First hole band in a continuum model of MoSe₂/WS₂ at 1°

Take a moiré period of 7.5 nm and a mass of 0.6 mₑ, rounded so that a wave p = (h, j), in reciprocal vectors 60° apart, costs 59|p|² = 59(h² + hj + j²) meV. Summing over g = (1, 0), (−1, 1), (0, −1), and with illustrative couplings, one valley's holes see −22 Σ cos(g·r + 55°). K is (1/3, 1/3). With bands E₁(k) ≤ E₂(k) ≤ …, bound the first one's width W and the gap Δ = min E₂ − max E₁.

Bounds not marked as approximate are rounded outwards (lower ones down, upper ones up), scaled squared distances up and margins down. Percentages and bounds on W and Δ come from the printed numbers.

The potential is at least −37.9, so H ≥ 59|p|² − 37.9. Using that on the waves beyond a cutoff, in the Schur complement, gives a lower matrix to set against Ritz's. At Γ and ±K, combine each wave with its turns by 120°, which takes (1, 0) to (−1, 1), and by 240°, weighted by 1, ωᵐ and ω²ᵐ, with ω = exp(2πi/3). H conserves this rotation index m, and the waves with |p|² ≤ 1/3 give these small matrices:

k | m | diagonal entry | lowest level ≤ | with more waves
Γ | 0 | 0 | 0 | [−8.6, −8.5]
Γ | 1 | – | – | [46.4, 46.5]
Γ | 2 | – | – | [46.4, 46.5]
K | 0 | 59/3 − 22 cos 55° ≈ 7.05 | 7.1 | [3.3, 3.4]
K | 1 | 59/3 − 22 cos 175° ≈ 41.58 | 41.6 | [30.6, 30.7]
K | 2 | 59/3 − 22 cos 295° ≈ 10.37 | 10.4 | [7.6, 7.7]

Time reversal gives −K the levels of K, with m = 1 and 2 exchanged. In the whole zone |k| ≤ 1/√3, and one lower matrix serves for all levels below 38 if the omitted waves lie higher:

waves | omitted waves at least | upper − lower for E₁ and E₂ at the corners
13 | 59(√4 − 1/√3)² − 37.9 ≈ 82 | up to about 2.8
19 | 59(√7 − 1/√3)² − 37.9 ≈ 215 | up to about 0.032
37 | 59(√12 − 1/√3)² − 37.9 ≈ 454 | up to about 6.1×10⁻⁵

The symmetry k → −k, the rotations and a mirror with complex conjugation leave 1/12 of the zone, a triangle with corners Γ = (0, 0), M = (1/2, 0) and K = (1/3, 1/3). Cut it into cells, and let μ ≤ E₁ be the lower matrix's least eigenvalue. For any point c, μ − 59|k − c|² is concave in k, so its least value at the corners bounds the whole cell. With rounded entries, four triangles give E₁ ≥ −8.7:

corners | μ there | c | 59 × squared distance to c | least difference
Γ, (1/4, 0), (1/12, 1/12) | −8.6, −5.5, −7.5 | (0.02, 0) | 0.1, 3.2, 1.0 | −8.7
(1/12, 1/12), (1/4, 0), (1/6, 1/6) | −7.5, −5.5, −4.6 | (1/12, 1/12) | 0, 1.3, 1.3 | −7.5
(1/6, 1/6), M, K | −4.6, 0.3, 3.3 | (0.17, 0.17) | 0.1, 4.9, 4.8 | −4.7
(1/4, 0), M, (1/6, 1/6) | −5.5, 0.3, −4.6 | (0.24, 0.02) | 0.1, 3.8, 1.0 | −5.6

From above, freeze each cell's lowest state at its centre. Its energy is convex in k, so the corners prove E₁ ≤ 5.5:

corners | frozen state's energy there
Γ, M, (1/6, 1/6) | −7.6, 4.1, −4.3
(1/6, 1/6), (1/3, 1/12), (1/4, 1/4) | −4.2, −1.6, 0.2
(1/4, 1/4), (1/3, 1/12), K | 0.2, −1.3, 5.5
(1/3, 1/12), M, K | −0.7, 1.0, 5.2

E₂ is bounded from below like E₁, after adding to the lower matrix a large multiple of the projector on the centre's lowest state, which has rank one. Conversely, E₁ ≤ −8.52699 at Γ, E₁ ≥ 3.33831 at K and E₂ ≤ 7.64890 at K, so Δ ≤ 4.31059 and W ≥ 11.86530. The slack is the distance to that, as a share of it. Now bisect the worst cell repeatedly, each half keeping its parent's bound if that is better. Here the corner values and distances aren't rounded.

triangles, at most | min E₁ ≥ | max E₁ ≤ | min E₂ ≥ | W ≤ | slack | time
4 | −8.6 | 5.5 | 6.2 | 14.1 | 19% | 92 ms
16 | −8.53 | 3.48 | 7.53 | 12.01 | 1.2% | 0.4 s
64 | −8.52700 | 3.33837 | 7.64888 | 11.86537 | 0.00059% | 1.2 s

So 11.86530 ≤ W ≤ 11.86537 and 4.31051 ≤ Δ ≤ 4.31059 meV. The band is isolated, with Δ/W ≥ 0.36, and has m = 0, 0 and 0 at Γ, K and −K.

As the amplitude varies from its 22 meV, these are the lowest state's m and the least margin by which it lies below the next:

amplitude | Γ | K | −K
2 | 0, by 57 | 0, by 0.31 | 0, by 0.31
6 | 0, by 53 | 0, by 0.99 | 0, by 0.99
20 | 0, by 45 | 0, by 3.8 | 0, by 3.8
60 | 0, by 37 | 0, by 14 | 0, by 14